Laser alignment of difluoroalumane at 500 GW/cm²

Treat difluoroalumane (SMILES [F][AlH][F]) as a rigid rotor with polarizabilities 3.71, 3.9 and 3.36 Å³ along its principal axes of inertia a, b and c (B3LYP/def2-TZVPPD), in a linearly polarized, nonresonant laser. With no angular momentum about the polarization, a state is a function of the polarization's direction n = (x, y, z) in that frame. In GHz, with L = −i n×∇ on the unit sphere, rounded rotational constants, a coupling of 0.3163 per Å³·GW/cm² and an isotropic shift dropped,

H = 32.6 L_x² + 6.7 L_y² + 5.56 L_z² − 55.4x² − 85.4y².

Ignoring nuclear spin, bound the ground level E, the distance δ to the lowest level that is odd under n → −n, and the alignment ⟨y²⟩. All claims are about this model, not about experiment.

Bounds, including derived ones, are rounded outwards (lower ones down, upper ones up). Percentages come from the printed numbers.

Write X = x², Y = y² and Z = z², so that X + Y + Z = 1. Since ‖(iL_x − w·yz)ψ‖² ≥ 0, L_x² ≥ w(Z − Y) − w²YZ for any real w, and cyclically for the other axes. The choices w = (−0.96, 1.25, 0.95) give

32.6 L_x² ≥ −31.296(Z − Y) − 30.04416YZ,
6.7 L_y² ≥ 8.375(X − Z) − 10.46875ZX,
5.56 L_z² ≥ 5.282(Y − X) − 5.0179XY,

so H ≥ U ≈ −52.307X − 48.822Y − 39.671Z − 30.044YZ − 10.469ZX − 5.018XY. A quadratic on a triangle is lowest at a corner, or at a stationary point of an edge or of the inside. The corners give −52.307, −48.822 and −39.671, and the stationary points −52.454 at (0, 0.652, 0.348) and −52.424 at (0.847, 0.153, 0). Hence E ≥ −52.46, where the potential alone gives −85.4.

The table shows what each square is worth, with the other w's optimized again. If the w's add to zero, U is the local energy of the exponential of a quadratic form, as in Barta's method. Slack is the distance to the best upper bound below, −50.281281, relative to the zero-point energy 35.1.

choice | bound | slack
all three free | −52.46 | 6.2%
sum zero: (−1.01, 0.625, 0.385) | −53.36 | 8.8%
without 32.6 L_x² | −71.0 | 59%
without 6.7 L_y² | −54.40 | 12%
without 5.56 L_z² | −54.06 | 11%

From above, a constant has energy −140.8/3, so E ≤ −46.93, too high by 9.5% of the zero-point energy. To converge, keep the spherical harmonics of one parity up to degree J (Ritz's upper bound), and among the rest replace the potential by −85.4. That lowers H and leaves only degree J + 2 coupled, while higher degrees lie above 5.56(J + 4)(J + 5) − 85.4.

J (even, odd) | E | odd level | δ | time
0, 1 | [−53.7, −46.9] | [−40.0, −38.0] | [6.9, 15.7] | 10 ms
2, 3 | [−50.285, −50.263] | [−39.3256, −39.3207] | [10.937, 10.965] | 10 ms
4, 5 | [−50.281304, −50.281281] | [−39.3248476, −39.3248433] | [10.9564, 10.9565] | 20 ms

This passes the three squares at J = 2. Without the laser δ would be 12.26, so it is now 0.89 of that. E is concave in the coefficient 85.4 of −y², with slope −⟨y²⟩. It is at least −49.9271 at 84.5 and −50.6383 at 86.3, and at most −50.2812 midway. So (−49.9271 + 50.2812)/0.9 ≤ ⟨y²⟩ ≤ (−50.2812 + 50.6383)/0.9, and the b axis of difluoroalumane has 0.3934 ≤ ⟨y²⟩ ≤ 0.3968. The last Ritz state has means (0.353, 0.395, 0.252) for (X, Y, Z), uncertified.

Gaps and ratios use the printed bounds unless stated. Intermediate decimals and uncertified values are each rounded from full precision.